Lehmann's bounds on four ¹A₁ levels of HeH₄⁴⁺ (trigonal bipyramid, R = 2 bohr)

Two electrons move in the continuum around fixed nuclei: He and H(1) are the poles of a trigonal bipyramid with every edge R, and H(2), H(3) and H(4) go round its equator, where R = 2. In atomic units Ĥ = h₁ + h₂ + 1/r₁₂, with h = −∇²/2 − 2/r_He − 1/r_H(1) − 1/r_H(2) − 1/r_H(3) − 1/r_H(4). Energies omit the nuclear repulsion, 6·1/2 + 3·2/2 + 2/3.266 ≈ 6.612. The point group is C3v, with He at (0, 0, 1.36), H(1) at (0, 0, −1.91) and H(2) at (1.15, 0, −0.27) and the others placed by symmetry. In the sector ¹A₁ (totally symmetric), the levels are E₀ ≤ E₁ ≤ …, with each multiplet counted once. Enclose the lowest few together.

Energy bounds are rounded outwards (lower ones and ρ down, upper ones up), and certified gaps are rounded up. Heights above E₀ and their percentages come from the printed bounds.

The states of h below −0.93 are counted by the eigenvalues above 1 of its Birman–Schwinger kernel. Expanding that in 1925 Sturmians, with a bound on the rest, shows that eigenvalue number 27 is at most 0.977, so there are only 26: 9×a₁ + 8×e + a₂. Gaussian orbitals |i⟩ approximate those, and 3×a₁ + 2×e more allow for correlation. Bounds on their residuals prove h ≥ Σ eᵢ|i⟩⟨i| − 0.93(1 − P), where P projects on all 33. These are the main ones used below, with their radius about the centre of charge, their mean inverse distance from each kind of centre (which shows where they sit) and their e:

orbital | √⟨r²⟩ | ⟨1/r_He⟩ | ⟨1/r_H(1)⟩ | ⟨1/r_H(2)⟩ | e
1a₁ | 1.42 | 1.76 | 0.35 | 0.58 | −3.910
2a₁ | 1.50 | 0.82 | 0.65 | 0.74 | −3.131
3a₁ | 2.06 | 0.52 | 1.09 | 0.55 | −2.247
4a₁ | 2.6 | 0.54 | 0.33 | 0.44 | −1.798
5a₁ | 3.1 | 0.49 | 0.36 | 0.38 | −1.487

Without repulsion a configuration has its bare energy, the sum of its e. A state with an electron outside P is only known to lie above −3.910 − 0.93 = −4.840, a ceiling on every bound from these orbitals. Bazley's projection restores part of the repulsion: by Cauchy–Schwarz, 1/r₁₂ is at least the operator that is (Q r₁₂ Q)⁻¹ on a set Q of configurations and 0 elsewhere, so that replacement lowers every level.

Alone in Q, a configuration is lifted by 1/⟨r₁₂⟩, which is less than its true ⟨1/r₁₂⟩, while the others stay at their bare energies. The lowest few are:

sector | configuration | bare | ⟨r₁₂⟩ | bare + 1/⟨r₁₂⟩ | ⟨1/r₁₂⟩
¹A₁ | (1a₁)² | −3.910 − 3.910 = −7.820 | 1.268 | −7.03 | 1.09
¹A₁ | 1a₁ 2a₁ | −3.910 − 3.131 = −7.041 | 1.788 | −6.48 | 0.816
¹A₁ | (2a₁)² | −3.131 − 3.131 = −6.262 | 1.911 | −5.74 | 0.694
¹A₁ | 1a₁ 3a₁ | −3.910 − 2.247 = −6.157 | 2.675 | −5.78 | 0.530
¹A₁ | 1a₁ 4a₁ | −3.910 − 1.798 = −5.708 | 2.460 | −5.30 | 0.549
¹A₁ | 1a₁ 5a₁ | −3.910 − 1.487 = −5.397 | 2.952 | −5.06 | 0.465
¹A₁ | 2a₁ 3a₁ | −3.131 − 2.247 = −5.378 | 1.935 | −4.86 | 0.694

That projection supplies a ρ ≤ Eₙ. Take the lowest n Ritz functions ψ of K correlated Gaussians, with upper bounds λ and residuals r = (Ĥ − λ)ψ. If their matrix of (Ĥ − x)(Ĥ − ρ) has k negative eigenvalues, then at least k levels lie between x and ρ, so Eₙ₋ₖ > x. That is Lehmann's bound. Even with half its kinetic energy, h is certified to stay above −6.8. So with T the electrons' kinetic energy and any s > 0, Ĥ + c ≥ (T + s)/2 for c = 13.6 + s/2. Dividing the product by Ĥ + c gives a weighted bound, in which (ρ + c)μ takes the place of ‖r‖² when x is near λ, for a certified μ ≥ 2⟨r|(T + s)⁻¹|r⟩. For comparison, "one by one" estimates the gap from applying that to single functions from the top down, each taking as its ρ the better of the result for the level above and Bazley's bound on it.

¹A₁ has 12·13/2 (a₁⊗a₁) + 10·11/2 (e⊗e) + 1·2/2 (a₂⊗a₂) = 134 configurations. With Q made from the lowest orbitals:

orbitals | size of Q | E₀ ≥ | E₁ ≥ | E₂ ≥ | E₃ ≥ | E₄ ≥
1 | 1 | −7.041 | −7.032 | −6.262 | −6.157 | −5.708
2 | 3 | −7.024 | −6.391 | −6.157 | −5.718 | −5.708
4 | 4 | −7.018 | −6.388 | −6.157 | −5.710 | −5.708
5 | 7 | −7.015 | −6.369 | −5.752 | −5.708 | −5.662
8 | 13 | −6.999 | −6.363 | −5.748 | −5.657 | −5.397
13 | 25 | −6.994 | −6.355 | −5.741 | −5.648 | −5.281
19 | 49 | −6.991 | −6.345 | −5.729 | −5.632 | −5.278
26 | 82 | −6.987 | −6.344 | −5.728 | −5.631 | −5.268
28 | 103 | −6.978 | −6.323 | −5.719 | −5.613 | −5.266
33 | 134 | −6.962 | −6.312 | −5.715 | −5.609 | −5.252

Take n = 4, ρ = −5.252, s = 5 and c = 16.1. In brackets is each Ritz value's gap to its weighted lower bound, with both rounded outwards:

K | λ₀ | λ₁ | λ₂ | λ₃ | seconds
4 | −6.645 (no bound) | −5.959 (no bound) | −5.411 (no bound) | −5.127 (no bound) | 0.3
8 | −6.841 (3.682) | −6.160 (2.897) | −5.561 (2.145) | −5.435 (2.107) | 0.7
16 | −6.897 (0.697) | −6.222 (0.975) | −5.651 (1.146) | −5.518 (1.128) | 1.7
32 | −6.917 (0.077) | −6.247 (0.136) | −5.676 (0.637) | −5.549 (0.502) | 5.0
64 | −6.921 (0.014) | −6.252 (0.029) | −5.684 (0.082) | −5.560 (0.152) | 18
128 | −6.9227 (0.0020) | −6.2539 (0.0046) | −5.686 (0.017) | −5.563 (0.024) | 59

At K = 128, the certified gaps compare with the estimates from the matrix's diagonal alone:

level | ‖r‖²/(ρ − λ) | unweighted gap | μ(ρ + c)/(ρ − λ) | weighted gap | one by one
E₀ | 0.476/1.6707 ≈ 0.28 | 0.51 | 0.000292·10.848/1.6707 ≈ 0.0019 | 0.0020 | 0.0043
E₁ | 0.488/1.0019 ≈ 0.49 | 1.0 | 0.000415·10.848/1.0019 ≈ 0.0045 | 0.0046 | 0.0080
E₂ | 0.426/0.434 ≈ 0.98 | 1.3 | 0.000661·10.848/0.434 ≈ 0.017 | 0.017 | 0.070
E₃ | 0.513/0.311 ≈ 1.6 | 0.68 | 0.000680·10.848/0.311 ≈ 0.024 | 0.024 | 0.024

level | leading configurations (uncertified) | best enclosure | height above E₀
E₀ | (1a₁)² 82%, 1a₁ 2a₁ 14% | [−6.9247, −6.9227] | —
E₁ | 1a₁ 2a₁ 73%, (1a₁)² 12% | [−6.2585, −6.2539] | [0.6642, 0.6708] (±0.49%)
E₂ | (2a₁)² 48%, 1a₁ 3a₁ 41% | [−5.703, −5.686] | [1.2197, 1.2387] (±0.77%)
E₃ | (2a₁)² 45%, 1a₁ 3a₁ 42% | [−5.587, −5.563] | [1.3357, 1.3617] (±0.96%)